A three-state model of the dipole moment μ_z of BeB, bounded by hand

BeB has a bond of 1.96 Å, with z pointing from Be to B. Take the Coulomb Hamiltonian Ĥ of 5 electrons (4 more are frozen) in 8 orbitals: 3σ² 4σ² 1π¹ of Hartree–Fock (ROHF) in cc-pVTZ, and the 5 virtual combinations closest to the ANO-RCC-MB space. A is the dipole moment μ_z, Σqz over all charges q, about the centre of nuclear charge (in D).

Keep only the ROHF determinant Φ and the normalized parts 4σ² → 5σ² of ĤΦ and 4σ → 5σ of AΦ. In that order, rounding defines a finite model. With rows separated by semicolons, the energy above Φ's, in 0.01 Eh, is
H = [0, 10, 0; 10, 21, 2; 0, 2, 19],
and A = −2.033 + 0.1B, with
B = [0, 0, 88; 0, 36, 88; 88, 88, 18].
Enclose ⟨B⟩ in the lowest eigenvector ψ of H, whose eigenvalue is E₀. Bounds are rounded outwards.

The bounds on s² and 2sΔ, and the second proof's energy U, are rounded up before they are used. Widths and the percentage come from the printed numbers.

Without its first row and column, H has Gershgorin discs that start at 21 − 2 = 19 and 19 − 2 = 17. By interlacing, its second eigenvalue is at least β = 17. The discs of B give −158 ≤ B ≤ 194. A trial vector with mean energy U and variance σ² is within an angle of ψ whose sine s obeys s² ≤ σ²/(σ² + (β − U)²). If B has mean b and variance Δ² in it, splitting ψ along and across it gives b − 2sΔ − s²(b + 158) ≤ ⟨B⟩ ≤ b + 2sΔ + s²(194 − b).

Φ itself has U = b = 0, σ² = 10² = 100 and Δ² = 88² = 7744. So s² ≤ 100/(100 + 17²) ≈ 0.258, 2sΔ ≤ 89.4, and ⟨B⟩ lies in [−131, 140].

First-order perturbation theory gives (1, −10/21, 0/19), and 20 times that rounds to v = (20, −10, 0). Then v·v = 500, Hv = (−100, −10, −20) and Bv = (0, −360, 880), so U = −1900/500 ≈ −3.80000, σ² = 10500/500 − U² ≈ 6.5600, b = 3600/500 ≈ 7.200 and Δ² = 904000/500 − b² ≈ 1756. So s² ≤ 6.5600/(6.5600 + 20.8²) ≈ 0.0150, 2sΔ ≤ 10.3, and ⟨B⟩ lies in [−6, 21].

Correcting each entry but the first by its residual over H_ii − U gives (20, −10 + 48/24.8, 20/22.8), and 5 times that rounds to v = (100, −40, 4). Then v·v = 11616, Hv = (−400, 168, −4) and Bv = (352, −1088, 5352), so U = −46736/11616 ≈ −4.0234160, σ² = 188240/11616 − U² ≈ 0.017358, b = 100128/11616 ≈ 8.620 and Δ² = 29951552/11616 − b² ≈ 2504. So s² ≤ 0.017358/(0.017358 + 21.023²) ≈ 3.93×10⁻⁵, 2sΔ ≤ 0.628, and ⟨B⟩ lies in [7.9, 9.3].

Correcting each entry but the first by its residual over H_ii − U gives (100, −40 − 7.1/25, 4 − 12.1/23), and 5 times that rounds to v = (500, −201, 17). Then v·v = 290690, Hv = (−2010, 813, −79) and Bv = (1496, −5740, 26618), so U = −1169756/290690 ≈ −4.024066875, σ² = 4707310/290690 − U² ≈ 0.00045969, b = 2354246/290690 ≈ 8.099 and Δ² = 743703540/290690 − b² ≈ 2493. So s² ≤ 0.00045969/(0.00045969 + 21.024²) ≈ 1.05×10⁻⁶, 2sΔ ≤ 0.103, and ⟨B⟩ lies in [7.99, 8.21].

A second proof needs no gap. If H + λB − L is positive, its mean in ψ gives λ⟨B⟩ ≥ L − E₀ ≥ L − U, with U = −4.02406 from the last v. Each L is just under the lowest eigenvalue of H + λB, found numerically, at the best of 12 round λ of each sign. For λ = 0.001 and L = −4.01601 that matrix is [4.01601, 10, 0.088; 10, 25.05201, 2.088; 0.088, 2.088, 23.03401]. Eliminating from the last row up, exactly but shown rounded, leaves [4.015674, 9.992023; 9.992023, 24.862736], and finally 4.015674 − 9.992023²/24.862736 ≈ 5×10⁻⁶. All pivots are positive, so ⟨B⟩ ≥ (−4.01601 + 4.02406)/0.001 = 8.05.

For λ = −0.001 and L = −4.0324 that matrix is [4.0324, 10, −0.088; 10, 24.9964, 1.912; −0.088, 1.912, 23.0144]. Eliminating from the last row up, exactly but shown rounded, leaves [4.032064, 10.007311; 10.007311, 24.837554], and finally 4.032064 − 10.007311²/24.837554 ≈ 1×10⁻⁵. All pivots are positive, so ⟨B⟩ ≤ (−4.0324 + 4.02406)/(−0.001) = 8.34.

The first proof's best interval is 1.3 times narrower than the second's. Together they put ⟨B⟩ in [8.05, 8.21], and this model's ⟨A⟩ in [−1.228, −1.212] D. Diagonalization (uncertified) gives E₀ = −4.02409, a second eigenvalue of 18.5 against β = 17, and ⟨B⟩ = 8.192, of whose size the width is 2.0%. With all ²B₁ states of these orbitals, ⟨A⟩ would be −0.70; the bounds cover neither the truncation nor the rounding.